Bounds from concavity in the extended Hubbard model on the honeycomb lattice at n = 1/3

Spin-½ electrons move on an infinite two-dimensional lattice with sites A and B in each cell. Each cell's bonds, with the far end's cell offset in brackets, are A–B, B–A(1,0), B–A(0,1). Each site has three bonds.

  H = Σ_bonds [−t T_ij + V n_i n_j] + Σ_sites U d_i,

with T_ij = Σ_σ (c†_iσ c_jσ + h.c.), n_i = n_i↑ + n_i↓ and d_i = n_i↑ n_i↓. Here t = 1, V = 0.5 and U = 4. There are n = 1/3 electrons per site, or 2/3 per cell, and e is the ground-state energy per site. What do energy bounds at other values of U prove about w = ⟨∂H/∂U⟩ per site, in any ground state at U = 4?

Bounds on e and w are rounded outwards (lower ones down, upper ones up). Gaps come from the printed numbers.

Here w = ⟨d_i⟩, averaged over equivalent terms. The ground state at U = 4 is a trial state at any other U, so e(U) ≤ e(4) + (U − 4)w. A lower bound at a larger U therefore limits w from below, and one at a smaller U from above.

Lower bounds come from Anderson's argument. In a symmetry-averaged state equivalent terms have equal means, so one cell of H − μ Σ n_i has the same mean as any cluster operator h with the same total coefficient for each type of term. That mean is at least the lowest level of h over all particle numbers. All sites are equivalent. The coefficients are optimized on the sites A00 B00 A01 A10, and then on A01 B01 A02 B02 B10 A11 B11 A12, there with T_ij and S_i·S_j allowed on further pairs (S_i the spin at i), in 8 s a point. Sites are named by position, so B10 is site B of cell (1,0). Upper bounds are from mean-field states or strips in matrix-product states of bond dimension up to 64. The gap between the two is given relative to the energy that the upper bound gains over uncorrelated sites, filled at random so as to minimize just the on-site terms.

At U = 4, with sites numbered from 1 as listed, the coefficients on four sites, at μ = −1.9, round to
  h = −3(T_12 + T_23 + T_24)/3 + 3.93(d_1 + d_3 + d_4)/3 + 4.07 d_2 + 1.5(n_1 n_2 + n_2 n_3 + n_2 n_4)/3 + 1.65(n_1 + n_3 + n_4)/3 + 2.15 n_2.
With 0, 1, 2, … electrons the lowest levels are about 0.00, −0.558, −0.558, 0.39, 1.71, 3.68, 5.65, 11.94, 21.60. The proved minimum gives e ≥ [−0.5582 − 1.9 × 2/3]/2 ≥ −0.913.

At U = 8, the coefficients on four sites, at μ = −1.55, round to
  h = −3(T_12 + T_23 + T_24)/3 + 7.89(d_1 + d_3 + d_4)/3 + 8.11 d_2 + 1.5(n_1 n_2 + n_2 n_3 + n_2 n_4)/3 + 1.24(n_1 + n_3 + n_4)/3 + 1.86 n_2.
The levels are about 0.00, −0.740, −0.738, 0.10, 2.01, 5.15, 8.30, 14.91, 28.20. The proved minimum gives e ≥ [−0.7404 − 1.55 × 2/3]/2 ≥ −0.887.

The table's other lower bounds, including all those on 8 sites, come from separate certificates that are not shown. Unless stated otherwise, what follows uses the better lower bound in each row.
U | lower bound, 4 sites | lower bound, 8 sites | upper bound | uncorrelated sites | gap
0 | −0.971 | −0.867 | – | – | –
1 | −0.951 | −0.843 | – | – | –
2 | −0.935 | −0.825 | −0.700 | 0.083 | 16%
3 | −0.923 | −0.811 | – | – | –
4 | −0.913 | −0.801 | −0.646 | 0.083 | 21%
6 | −0.898 | −0.786 | – | – | –
8 | −0.887 | −0.775 | −0.621 | 0.083 | 22%
12 | −0.873 | −0.763 | – | – | –
16 | −0.865 | −0.755 | – | – | –

The chords from U = 4 are:
  to 0: w ≤ (−0.646 + 0.867)/4 ≤ 0.056
  to 1: w ≤ (−0.646 + 0.843)/3 ≤ 0.066
  to 2: w ≤ (−0.646 + 0.825)/2 ≤ 0.090
  to 3: w ≤ (−0.646 + 0.811) ≤ 0.165
  to 6: w ≥ (−0.786 + 0.646)/2 ≥ −0.070
  to 8: w ≥ (−0.775 + 0.646)/4 ≥ −0.033
  to 12: w ≥ (−0.763 + 0.646)/8 ≥ −0.015
  to 16: w ≥ (−0.755 + 0.646)/12 ≥ −0.010
So −0.010 ≤ w ≤ 0.056, from U = 16 and 0. The trial state has 0.024 (uncertified). With four sites the range is −0.019 to 0.082. The short chord to 6 is not the best, and over so small a step the gap 0.155 amounts to 0.078 in w. The lower limit adds nothing to the obvious w ≥ 0.

At U = 2 the best chords go to 16 and 0: w ≥ (−0.755 + 0.700)/14 ≥ −0.004 and w ≤ (−0.700 + 0.867)/2 ≤ 0.084, against 0.028 in the trial state.
At U = 8 the best chords go to 16 and 0: w ≥ (−0.755 + 0.621)/8 ≥ −0.017 and w ≤ (−0.621 + 0.867)/8 ≤ 0.031, against 0.003 in the trial state.
These two ranges overlap, so they do not prove that w changes at all. Concavity also fills in the table: e(5) is at least the average of −0.801 and −0.786, so at least −0.794, and at most −0.646 + 1 × (0.056) ≤ −0.590.